An off-centre donor in a parabolic well

The confinement has ω_z = 0.1. In effective atomic units and without spin, H = ½p² + 0.005(z − 2)² − 1/r. Enclose E, the second level with L_z = m = 2, in the 3D continuum.

Bounds, including intermediate ones, are rounded outwards (lower ones down, upper ones up). Gaps and percentages come from the printed numbers.

Expanded, H = H₀ − 1/r with H₀ = ½p² + 0.005z² − 0.02z + 0.02. Its spectrum in the sector starts at E₀ = 0.5·0.1 = 0.05.

Dropping the harmonic terms leaves the Coulomb level n = 4, so E ≥ −1/32. Giving 0.385p² to the attraction puts its level n = 4 at −0.03125/0.77. Then H₀ − 0.385p² starts at 0.05·√0.23 ≥ 0.02397. Together, E ≥ −0.01662.

To prove E ≥ ε, show that H − ε has at most one negative eigenvalue. For a share t of the kinetic energy, write H − ε = [t(p² + λ²)/2 − 1/r] + W. The bracket is diagonal in the Sturmians, which are Coulomb functions with the common exponent λ and ⟨1/r⟩ = 1. Its entries are tλn − 1, with n = radial nodes + ℓ + 1, so only the first few are negative. If W ≥ 0, then W ≥ WP(PWP)⁻¹PW for any projector P (Aronszajn), and with P on a few Sturmians that leaves a finite matrix.

Now P takes all Sturmians with n ≤ N. The upper bound is Rayleigh–Ritz's in the same shells, with its own λ, and both are checked in interval arithmetic.
N | functions | λ | t | lower | upper | gap/binding | seconds, given λ
4 | 3 | 0.3 | 0.79 | −0.013 | 0.099 | 3.1 | 0.01
5 | 6 | 0.45 | 0.44 | −0.008 | 0.067 | 2.1 | 0.01
7 | 15 | 0.4 | 0.45 | 0.001 | 0.037 | 0.99 | 0.01
9 | 28 | 0.4 | 0.41 | 0.0056 | 0.025 | 0.53 | 0.01
12 | 55 | 0.4 | 0.38 | 0.0088 | 0.0168 | 0.22 | 0.02
16 | 105 | 0.5 | 0.256 | 0.0110 | 0.01438 | 0.093 | 0.05
22 | 210 | 0.8 | 0.107 | 0.01297 | 0.013601 | 0.017 | 0.2
30 | 406 | 0.8 | 0.105 | 0.013465 | 0.0135166 | 0.0014 | 0.6
38 | 666 | 1 | 0.069 | 0.0135097 | 0.0135128 | 8.5e-5 | 1
The binding energy obeys 0.0364872 ≤ E₀ − E ≤ 0.0364903, and relative gaps use its lower end. The earlier lower bounds fall short of the best upper one by 123% (free atom) and 83% (shared kinetic energy).

Keeping only the lowest angular momenta, at N = 22 and the same λ, with t searched afresh:
max ℓ | its weight in ψ at N = 38 (uncertified) | lower | upper
2 | 0.5449 | −0.044 | 0.108
3 | 0.0399 | −0.036 | 0.077
4 | 0.1814 | −0.020 | 0.056
5 | 0.0397 | −0.016 | 0.041
6 | 0.0773 | −0.003 | 0.035

The best Ritz function's moments (uncertified) are ⟨1/r⟩ ≈ 0.0692, ⟨x² + y²⟩ ≈ 389, ⟨z²⟩ ≈ 8.47 and ⟨z⟩ ≈ 1.89.

Other levels, bounded the same way:
sector | level | lower | upper | level − E ≥ | ≤
m = 0 | 1 | −0.475944 | −0.475935 | −0.489457 | −0.489444
m = 1 | 1 | −0.093437 | −0.093436 | −0.106950 | −0.106945
m = 2 | 1 | −0.017504 | −0.017503 | −0.031017 | −0.031012

Varying the offset, which leaves E₀ the same:
offset | binding at least | at most
0.2 | 0.037658 | 0.037695
1.2 | 0.037233 | 0.037276
2 | 0.036487 | 0.036491
2.6 | 0.035717 | 0.035782